A particle in a wavy disc with the harmonics 4 and 6

A hard wall follows (0.6ρ cos t, ρ sin t), with ρ = 1 + 0.1 cos 4t − 0.02 cos 6t. Bound the lowest eigenvalue λ of the continuum −∇² inside.

Bounds, including those on the sums u and v, are rounded outwards (lower ones down, upper ones up). Percentages come from the printed bounds.

The area is 0.60312π, so Faber–Krahn gives λ ≥ 9.588. In polar coordinates, these two sums solve −∇²ψ = k²ψ exactly, for k = 3.26 and 3.37:

u = J₀(3.26r) − 0.49 J₂(3.26r) cos 2θ + 0.98 J₄(3.26r) cos 4θ − 7.3 J₆(3.26r) cos 6θ
v = J₀(3.37r) − 0.36 J₂(3.37r) cos 2θ + 0.53 J₄(3.37r) cos 4θ − 3.1 J₆(3.37r) cos 6θ

Along the part of the wall that symmetry doesn't repeat, with each term rounded to four decimals and left out if that gives zero:

t | r, θ | u on the wall | v on the wall
0° | 0.648, 0.0° | 0.1595 − 0.1849 + 0.0405 − 0.0120 = 0.0031 | 0.1194 − 0.1411 + 0.0246 − 0.0061 = −0.0032
7.5° | 0.653, 12.4° | 0.1500 − 0.1694 + 0.0270 − 0.0034 = 0.0042 | 0.1097 − 0.1292 + 0.0164 − 0.0017 = −0.0048
15° | 0.666, 24.1° | 0.1256 − 0.1274 − 0.0049 + 0.0114 = 0.0047 | 0.0850 − 0.0971 − 0.0030 + 0.0059 = −0.0092
22.5° | 0.683, 34.6° | 0.0954 − 0.0695 − 0.0365 + 0.0143 = 0.0037 | 0.0544 − 0.0529 − 0.0221 + 0.0073 = −0.0133
30° | 0.699, 43.9° | 0.0662 − 0.0077 − 0.0527 + 0.0021 = 0.0079 | 0.0249 − 0.0059 − 0.0320 + 0.0011 = −0.0119
37.5° | 0.717, 52.0° | 0.0359 + 0.0497 − 0.0508 − 0.0141 = 0.0207 | −0.0055 + 0.0376 − 0.0308 − 0.0072 = −0.0059
45° | 0.742, 59.0° | −0.0076 + 0.1001 − 0.0361 − 0.0256 = 0.0308 | −0.0489 + 0.0756 − 0.0218 − 0.0131 = −0.0082
52.5° | 0.785, 65.3° | −0.0780 + 0.1447 − 0.0121 − 0.0300 = 0.0246 | −0.1185 + 0.1087 − 0.0073 − 0.0153 = −0.0324
60° | 0.852, 70.9° | −0.1762 + 0.1833 + 0.0239 − 0.0230 = 0.0080 | −0.2138 + 0.1363 + 0.0144 − 0.0117 = −0.0748
67.5° | 0.939, 76.0° | −0.2796 + 0.2106 + 0.0771 + 0.0101 = 0.0182 | −0.3102 + 0.1542 + 0.0460 + 0.0051 = −0.1049
75° | 1.027, 80.9° | −0.3546 + 0.2207 + 0.1429 + 0.0854 = 0.0944 | −0.3746 + 0.1583 + 0.0846 + 0.0430 = −0.0887
82.5° | 1.095, 85.5° | −0.3886 + 0.2175 + 0.2003 + 0.1823 = 0.2115 | −0.3986 + 0.1530 + 0.1177 + 0.0914 = −0.0365
90° | 1.120, 90.0° | −0.3961 + 0.2140 + 0.2232 + 0.2296 = 0.2707 | −0.4021 + 0.1492 + 0.1308 + 0.1149 = −0.0072

A fine grid with a bound on the second derivative proves u ≥ 0.0030 and v ≤ −0.0031 on the whole wall. As v(0) = 1, a nodal domain of v lies inside, so λ ≤ 3.37² = 11.3569. If u were negative somewhere inside, that nodal domain would have the level 3.26², and so by Faber–Krahn an area of at least 0.5441π. For r ≤ 0.25, |Jₘ(x)| ≤ (x/2)ᵐ/m! gives u ≥ J₀(0.815) − 0.042 > 0. The remaining area 0.54062π is too small. So u is positive, and by Barta λ ≥ 3.26² = 10.6276. Linear programs for the coefficients, which must leave a margin for the gaps in the grid, give:

highest order | lower | upper | gap/upper | time
0 | 4.6 | 13.8 | 67% | 0.1 s
2 | 8.9 | 11.8 | 25% | 0.2 s
4 | 10.50 | 11.37 | 7.7% | 0.3 s
8 | 10.79 | 11.09 | 2.7% | 0.6 s
14 | 10.892 | 10.992 | 0.91% | 0.8 s
22 | 10.908 | 10.974 | 0.60% | 1.1 s
34 | 10.910 | 10.972 | 0.57% | 1.3 s

The best lower bound, 10.910, beats Faber–Krahn by 14%.